Sturmian bounds for H₇⁶⁺ as a piece of the face-centred cubic lattice

Nuclei 1–7, each of charge 1, are fixed at (0,0,0), (0,1,1), (1,0,1), (1,1,2), (1,2,1), (2,1,1) and (3,1,2), in units of 1.5/√2. An electron in ℝ³, at distances r₁, …, r₇ from them, has H = −½Δ − 1/r₁ − … − 1/r₇ in atomic units. We enclose its ground energy E.

Bounds are rounded outwards (lower ones down, upper ones up), and the ratios Mv/v up for E's lower bound and down for its upper one. Gaps and percentages of −E come from the printed bounds.

The point group is C₁, and no two sites are equivalent. The table gives the distances Rᵢⱼ, the potential of the other charges Zⱼ, and ⟨H⟩ (rounded up) in each nucleus's own 1s orbital. Distances, overlaps and matrices are shown rounded, but used unrounded.
site | to 1 | to 2 | to 3 | to 4 | to 5 | to 6 | to 7 | Σ Zⱼ/Rᵢⱼ | 1s energy
1 | 0 | 1.5 | 1.5 | 2.60 | 2.60 | 2.60 | 3.97 | 2.74 | −3.05
2 | 1.5 | 0 | 1.5 | 1.5 | 1.5 | 2.12 | 3.35 | 3.44 | −3.58
3 | 1.5 | 1.5 | 0 | 1.5 | 2.12 | 1.5 | 2.60 | 3.52 | −3.66
4 | 2.60 | 1.5 | 1.5 | 0 | 1.5 | 1.5 | 2.12 | 3.52 | −3.66
5 | 2.60 | 1.5 | 2.12 | 1.5 | 0 | 1.5 | 2.60 | 3.24 | −3.45
6 | 2.60 | 2.12 | 1.5 | 1.5 | 1.5 | 0 | 1.5 | 3.52 | −3.66
7 | 3.97 | 3.35 | 2.60 | 2.12 | 2.60 | 1.5 | 0 | 2.46 | −2.83
Site 3 gives E ≤ −3.66, and merging all 7 units of charge gives E ≥ −24.5.

In the inner product of −½Δ + k²/2, k/rᵢ = Σₙ Pᵢₙ/n, where Pᵢₙ projects on the n² Sturmians of shell n about site i (hydrogen orbitals, all with exponent k). So H ≥ −k²/2 exactly when K = Σ ZᵢPᵢₙ/n is at most k (Birman–Schwinger). Past shell N, replacing 1/n by 1/(N+1) raises K and gives a lower bound on E, while replacing it by 0 gives an upper bound. As Σₙ Pᵢₙ = 1, either leaves a finite matrix.

For N = 1, K ≤ 3.5 + ½Σ ZᵢPᵢ₁, and that sum's nonzero eigenvalues are those of Mᵢⱼ = S(Rᵢⱼ)Zⱼ, with the overlap S(R) = (1+kR)e^(−kR). For a positive v, the top one lies between the least and greatest (Mv)ᵢ/vᵢ (Collatz–Wielandt). At k = 4.1, S(1.5) = 0.015, S(2.12) = 0.0016 and the rest are under 0.0005. Here are M and a v:
M | 1 | 2 | 3 | 4 | 5 | 6 | 7 | v | Mv/v
1 | 1 | 0.015 | 0.015 | <0.001 | <0.001 | <0.001 | <0.001 | 1 | 1.032
2 | 0.015 | 1 | 0.015 | 0.015 | 0.015 | 0.002 | <0.001 | 1 | 1.063
3 | 0.015 | 0.015 | 1 | 0.015 | 0.002 | 0.015 | <0.001 | 1 | 1.063
4 | <0.001 | 0.015 | 0.015 | 1 | 0.015 | 0.015 | 0.002 | 1 | 1.063
5 | <0.001 | 0.015 | 0.002 | 0.015 | 1 | 0.015 | <0.001 | 1 | 1.048
6 | <0.001 | 0.002 | 0.015 | 0.015 | 0.015 | 1 | 0.015 | 1 | 1.063
7 | <0.001 | <0.001 | <0.001 | 0.002 | <0.001 | 0.015 | 1 | 1 | 1.018
So K ≤ 3.5 + 1.063/2 ≤ 4.1, and E ≥ −8.405.
For the upper bound, K ≥ Σ ZᵢPᵢ₁. At k = 1.87, S(1.5) = 0.230, S(2.12) = 0.094, S(2.60) = 0.045, S(3.35) = 0.014 and S(3.97) = 0.0050. Here are M and a v:
M | 1 | 2 | 3 | 4 | 5 | 6 | 7 | v | Mv/v
1 | 1 | 0.230 | 0.230 | 0.045 | 0.045 | 0.045 | 0.005 | 4 | 2.036
2 | 0.230 | 1 | 0.230 | 0.230 | 0.230 | 0.094 | 0.014 | 7 | 1.889
3 | 0.230 | 0.230 | 1 | 0.230 | 0.094 | 0.230 | 0.045 | 7 | 1.922
4 | 0.045 | 0.230 | 0.230 | 1 | 0.230 | 0.230 | 0.094 | 7 | 1.954
5 | 0.045 | 0.230 | 0.094 | 0.230 | 1 | 0.230 | 0.045 | 6 | 1.968
6 | 0.045 | 0.094 | 0.230 | 0.230 | 0.230 | 1 | 0.230 | 7 | 1.876
7 | 0.005 | 0.014 | 0.045 | 0.094 | 0.045 | 0.230 | 1 | 3 | 1.992
So K reaches 1.876 ≥ 1.87, and E ≤ −1.74845.

More shells, with k tuned, give these bounds in interval arithmetic.
N | functions | tail 7/(N+1) | lower | upper | gap/(−E) | time
1 | 7 | 7/2 | −8.13 | −1.80 | 143% | 60 ms
2 | 35 | 7/3 | −5.15 | −2.93 | 50% | 50 ms
3 | 98 | 7/4 | −4.61 | −3.77 | 19% | 90 ms
4 | 210 | 7/5 | −4.50 | −4.19 | 7.0% | 0.1 s
6 | 637 | 1 | −4.456 | −4.417 | 0.88% | 0.6 s
8 | 1428 | 7/9 | −4.449 | −4.434 | 0.34% | 4.0 s
9 | 1995 | 7/10 | −4.448 | −4.437 | 0.25% | 8.2 s
From N = 6 to 9 the gap falls like N^−3.1. The upper bound passes site 3's −3.66 by N = 3. An uncertified Ritz calculation in 337 Gaussians gives −4.444.

A cut only misprices the weight beyond it. Here, uncertified, are the N = 9 trial state's weights ⟨Pᵢₙ⟩ in percent, the Gaussians' ⟨1/rᵢ⟩ = −∂E/∂Zᵢ, and the same derivative of the N = 2 lower bound.
site | n=1 | 2 | 3 | 4 | 5 | 6 | n>6 | ⟨1/rᵢ⟩ | at N=2
1 | 2.3 | 10.4 | 26.5 | 33.0 | 19.4 | 5.5 | 2.9 | 0.537 | 0.935
2 | 15.5 | 32.1 | 34.0 | 14.6 | 2.1 | 0.6 | 1.1 | 0.854 | 1.24
3 | 19.1 | 35.3 | 32.5 | 10.9 | 0.8 | 0.5 | 0.9 | 0.917 | 1.26
4 | 21.4 | 38.7 | 31.1 | 6.8 | 0.7 | 0.5 | 0.8 | 0.962 | 1.31
5 | 11.6 | 29.4 | 37.5 | 17.6 | 2.0 | 0.7 | 1.2 | 0.793 | 1.14
6 | 17.2 | 32.8 | 33.3 | 13.6 | 1.5 | 0.6 | 1.0 | 0.879 | 1.19
7 | 0.8 | 4.8 | 17.2 | 31.6 | 28.1 | 11.8 | 5.7 | 0.452 | 0.859
So ⟨−½Δ⟩ ≈ −4.444 + 0.537 + 0.854 + 0.917 + 0.962 + 0.793 + 0.879 + 0.452 ≈ 0.95. Cutting only some sites from 6 shells to 2 drops the lower bound from −4.456 to −4.652 for {7} (4.4% of −E), −4.601 for {1} (3.3%), −4.503 for {5} (1.1%), −4.498 for {2} (0.95%), −4.494 for {6} (0.86%), −4.486 for {3} (0.68%) and −4.478 for {4} (0.50%).

Taking one nucleus away, with the others fixed, releases its repulsion less the rise in E:
removed | N | new E | repulsion lost | net energy released
1 | 9 | [−3.9507, −3.9426] | [2.740, 2.741] | [2.234, 2.255]
2 | 7 | [−3.725, −3.706] | [3.436, 3.437] | [2.694, 2.725]
3 | 7 | [−3.670, −3.649] | [3.522, 3.523] | [2.723, 2.756]
4 | 7 | [−3.628, −3.605] | [3.522, 3.523] | [2.679, 2.714]
5 | 7 | [−3.755, −3.734] | [3.241, 3.242] | [2.527, 2.560]
6 | 7 | [−3.708, −3.685] | [3.522, 3.523] | [2.759, 2.794]
7 | 9 | [−4.0172, −4.0095] | [2.457, 2.458] | [2.018, 2.039]
Losing nucleus 6 provably releases most among these.